Lattice gas on a chain with the infinite-range repulsion 81(2/3)ʳ, altered at short range

Each site of an infinite chain holds at most one classical particle, and every pair at distance r costs V(r) = 81(2/3)ʳ, except that V(2) = 16 and V(3) = 16. Bound the least energy per site, E₀, over all configurations of density θ = 3/11, 4/11, 2/5 or 6/11.

Bounds, including those on the terms of a sum, are rounded outwards (lower ones down, upper ones up) after allowing for numerical error, so even a round value can move by one in the last place. Gaps come from the printed bounds.

Number the particles along the chain. The distance from one to its k-th successor is an integer with mean k/θ. If a potential U is convex, Jensen's inequality says that it costs least when that distance takes only the two nearest integers. Summing over k gives Hubbard's lower bound.

Here V = 54, 16, 16, 16, 32/3, 64/9, … is not convex, as its second difference is −16/3 at r = 4. The greatest convex U below V differs from it in U(3) = 1856/135, U(4) = 1552/135, U(5) = 416/45 and U(6) = 944/135.

Another bound treats distances below R exactly, by a linear program over the frequencies of R-site windows. The positive tail can be dropped, or kept as a convex potential by extending it linearly inwards. For R = 4 the extension is 32, 80/3 and 64/3 at r = 1, 2 and 3, which leaves 22, −32/3 and −16/3 for the windows. Hubbard's bound on the convex part is then added to theirs.

At θ = 3/11, k = 1 to 3 cost at least (U(3) + 2U(4))/3 ≥ 12.24691, (2U(7) + U(8))/3 ≥ 4.21399 and U(11) ≥ 0.93644 per particle. Each further 3 in k adds 11 to the distances, and all those terms add at least 0.27857. The sum, times θ, gives E₀ ≥ 4.8207. The most even pattern, 10010001000 repeated, has E ≤ 5.8443. Domains that repeat 101000010100000 on 15/22 and 1010000 on 7/22 of the chain do better, with E ≤ 5.0253. So Hubbard's bound leaves a gap of 4.1% of that energy. The table gives the lower bounds from windows, with their gaps.

R | tail dropped | tail kept
4 | 0.7272 (86%) | 3.4200 (32%)
6 | 2.9090 (42%) | 4.9553 (1.4%)
8 | 4.0808 (19%) | 4.9553 (1.4%)
10 | 4.7901 (4.7%) | 4.9766 (0.97%)

So 4.9766 ≤ E₀ ≤ 5.0253.

At θ = 4/11, k = 1 to 4 cost at least (U(2) + 3U(3))/4 ≥ 14.3111, (U(5) + U(6))/2 ≥ 8.1185, (3U(8) + U(9))/4 ≥ 2.8971 and U(11) ≥ 0.9364 per particle. Each further 4 in k adds 11 to the distances, and all those terms add at least 0.4646. The sum, times θ, gives E₀ ≥ 9.719. The most even pattern, 10100100100 repeated, has E ≤ 10.614. Domains that repeat 101001010000 on 3/11 and 10100100 on 8/11 of the chain do better, with E ≤ 10.598. So Hubbard's bound leaves a gap of 8.3%.

R | tail dropped | tail kept
4 | 3.636 (66%) | 9.158 (14%)
6 | 7.272 (31%) | 10.478 (1.1%)
8 | 8.942 (16%) | 10.550 (0.45%)
10 | 9.945 (6.2%) | 10.572 (0.25%)

So 10.572 ≤ E₀ ≤ 10.598.

At θ = 2/5, k = 1 to 2 cost at least (U(2) + U(3))/2 ≥ 14.874 and U(5) ≥ 9.244 per particle. Each further 2 in k adds 5 to the distances, and all those terms add at least 6.167. The sum, times θ, gives E₀ ≥ 12.114. The most even pattern, 10100 repeated, has E ≤ 13.134. No period of up to 18 sites does better. So Hubbard's bound leaves a gap of 7.8%.

R | tail dropped | tail kept
4 | 4.800 (63%) | 12.066 (8.1%)
6 | 9.599 (27%) | 13.133 (0.0076%)
8 | 11.555 (12%) | 13.133 (0.0076%)
10 | 12.246 (6.8%) | 13.133 (0.0076%)

So 13.133 ≤ E₀ ≤ 13.134, which meet to within rounding.

At θ = 6/11, k = 1 to 6 cost at least (U(1) + 5U(2))/6 ≥ 22.33333, (U(3) + 2U(4))/3 ≥ 12.24691, (U(5) + U(6))/2 ≥ 8.11851, (2U(7) + U(8))/3 ≥ 4.21399, (5U(9) + U(10))/6 ≥ 1.98994 and U(11) ≥ 0.93644 per particle. Each further 6 in k adds 11 to the distances, and all those terms add at least 0.86196. The sum, times θ, gives E₀ ≥ 27.655. The most even pattern, 11010101010 repeated, has E ≤ 30.123. No period of up to 18 sites does better. So Hubbard's bound leaves a gap of 8.2%.

R | tail dropped | tail kept
4 | 14.363 (52%) | 29.637 (1.6%)
6 | 23.333 (23%) | 30.122 (0.0033%)
8 | 27.239 (9.6%) | 30.122 (0.0033%)
10 | 28.894 (4.1%) | 30.122 (0.0033%)

So 30.122 ≤ E₀ ≤ 30.123, which meet to within rounding.

The linear programs took 0.6 s.